The one-dimensional exponential model of [H–H–He–H–H]²⁺

Four electrons on a continuous line repel by w(r) = exp(−r/3), in atomic units. Fixed nuclei of charges 1, 1, 2, 1 and 1 at x = −6, −3, 0, 3 and 6 attract each with v(x) = −exp(−|x + 6|/3) − exp(−|x + 3|/3) − 2 exp(−|x|/3) − exp(−|x − 3|/3) − exp(−|x − 6|/3). E is the lowest singlet, and E′ the lowest triplet. Nuclear repulsion is not included.

Bounds, including those on v, orbital energies and Onsager's cost, are rounded outwards (lower ones down, upper ones up). Gaps and the percentage recovered come from the printed numbers.

Cutting the line at ±13 with Neumann conditions can only lower E, and v ≥ −0.166 outside. With one, two, three or four electrons out there, their repulsion dropped and the rest bounded as below, the energy is at least −5.709 − 0.166 = −5.875, −4.367 − 2 × 0.166 = −4.699, −2.509 − 3 × 0.166 = −3.007 or −4 × 0.166 = −0.664. So a lower bound for |x| < 13 holds on the whole line, up to −5.875.

At the nuclei, v(0) = −exp(−2) − exp(−1) − 2 − exp(−1) − exp(−2) = −3.006, v(3) = −exp(−3) − exp(−2) − 2 exp(−1) − 1 − exp(−1) = −2.289 and v(6) = −exp(−4) − exp(−3) − 2 exp(−2) − exp(−1) − 1 = −1.707. Inside the cuts, orbitals 1 to 6 have energies of at least −2.509, −2.085, −1.885, −1.614, −1.432, −1.246. Dropping w gives E ≥ −2 × 2.509 − 2 × 2.085 = −9.188.

Onsager: w is positive definite, so the four electrons with countercharges 0.4, 0.8, 1.3, 0.8 and 0.4 at −6, −3, 0, 3 and 6 have energy ≥ 0, self-terms included. In place of their repulsion, v becomes −0.6 exp(−|x + 6|/3) − 0.2 exp(−|x + 3|/3) − 0.7 exp(−|x|/3) − 0.2 exp(−|x − 3|/3) − 0.6 exp(−|x − 6|/3), at a cost of ½(4 + 0.4² + 0.8² + 1.3² + 0.8² + 0.4²)w(0) + 2.72w(3) + 1.68w(6) + 0.64w(9) + 0.16w(12) ≤ 4.908. The new levels inside the cuts give E ≥ −2 × 0.787 − 2 × 0.645 − 4.908 = −7.772, recovering 58% of w's effect (about 2.43).

A preliminary trial state gives E ≤ −6.75. Bazley's inequality w ≥ P[P(w + c)⁻¹P]⁻¹P − c holds for any projection P and shift c > 0. If P keeps the orbital products with energy under the cutoff −6.75 + 6c, all others stay at or above −6.75, and a finite matrix gives the bound. Projected singly, the pairs in the orbitals (1,1,2,2), even or odd under exchange, would trade means for harmonic means:
pair | number | ⟨w⟩ | 1/⟨1/(w + 0.02)⟩ − 0.02
(1,1) even | 1 | 0.706 | 0.643
(1,2) odd | 3 | 0.511 − 0.082 ≈ 0.429 | 0.368
(1,2) even | 1 | 0.511 + 0.082 ≈ 0.593 | 0.502
(2,2) even | 1 | 0.486 | 0.323
First order is about −9.188 + 0.706 + 3 × 0.429 + 0.593 + 0.486 ≈ −6.116. The cutoff −6.63 keeps 167 singlets and gives −6.766. The best trial state's main configurations in the first eight orbitals have these uncertified weights.
orbitals | energy | in that matrix's lowest state | in the best trial state
(1,1,2,4) | −2 × 2.509 − 2.085 − 1.614 = −8.717 | 0.2781 | 0.2775
(1,1,3,5) | −2 × 2.509 − 1.885 − 1.432 = −8.335 | 0.1506 | 0.1481
(1,1,3,3) | −2 × 2.509 − 2 × 1.885 = −8.788 | 0.1346 | 0.1327
(1,1,2,2) | −2 × 2.509 − 2 × 2.085 = −9.188 | 0.1294 | 0.1300
(1,1,4,4) | −2 × 2.509 − 2 × 1.614 = −8.246 | 0.1104 | 0.1093
(1,1,2,6) | −2 × 2.509 − 2.085 − 1.246 = −8.349 | 0.0595 | 0.0591
(1,1,5,5) | −2 × 2.509 − 2 × 1.432 = −7.882 | 0.0406 | 0.0403
all others | – | 0.0968 | 0.1030

Rayleigh–Ritz with walls at ±13 gives upper bounds, and gaps are relative to w's effect, 2.43.
c | cutoff | Neumann states | lower | upper | gap | time
0.02 | −6.63 | 167 | −6.7660 | −6.7579 | 0.33% | 90 ms
0.15 | −5.85 | 428 | −6.7630 | −6.7599 | 0.13% | 0.17 s
0.3 | −4.95 | 1061 | −6.7619 | −6.7603 | 0.066% | 0.67 s
At the fixed cutoff −5.85, c = 0.0075 gives −6.7640, c = 0.075 gives −6.7634, c = 0.15 gives −6.7630 and c = 0.165 gives only the omitted states' −5.85 − 6 × 0.165 = −6.84. Altogether −6.7619 ≤ E ≤ −6.7603.

The same method encloses the other state.
state | bound without w (inside the cuts) | main orbitals and weight | lower | upper | minus E
lowest triplet | −8.988 | (1,1,3,4), 28% | −6.7536 | −6.7521 | [0.0067, 0.0098]

Moving the five nuclei gives:
spacings | nuclear repulsion | that plus E | E′ − E (≥ 0 by Lieb–Mattis)
2, 2, 2, 2 | 6w(2) + 5w(4) + 2w(6) + w(8) = 4.7386 | [−3.6398, −3.6380] | [0.0850, 0.0887]
2.5, 2.5, 2.5, 2.5 | 6w(2.5) + 5w(5) + 2w(7.5) + w(10) = 3.7518 | [−3.7275, −3.7251] | [0.0283, 0.0331]
3, 3, 3, 3 | 6w(3) + 5w(6) + 2w(9) + w(12) = 3.00184 | [−3.7601, −3.7584] | [0.0067, 0.0098]
3.5, 3.5, 3.5, 3.5 | 6w(3.5) + 5w(7) + 2w(10.5) + w(14) = 2.4231 | [−3.7652, −3.7623] | [0, 0.0050]
4.5, 4.5, 4.5, 4.5 | 6w(4.5) + 5w(9) + 2w(13.5) + w(18) = 1.6124 | [−3.7258, −3.7204] | [0, 0.0054]
So along this path the total has a local minimum between (3, 3, 3, 3) and (4.5, 4.5, 4.5, 4.5).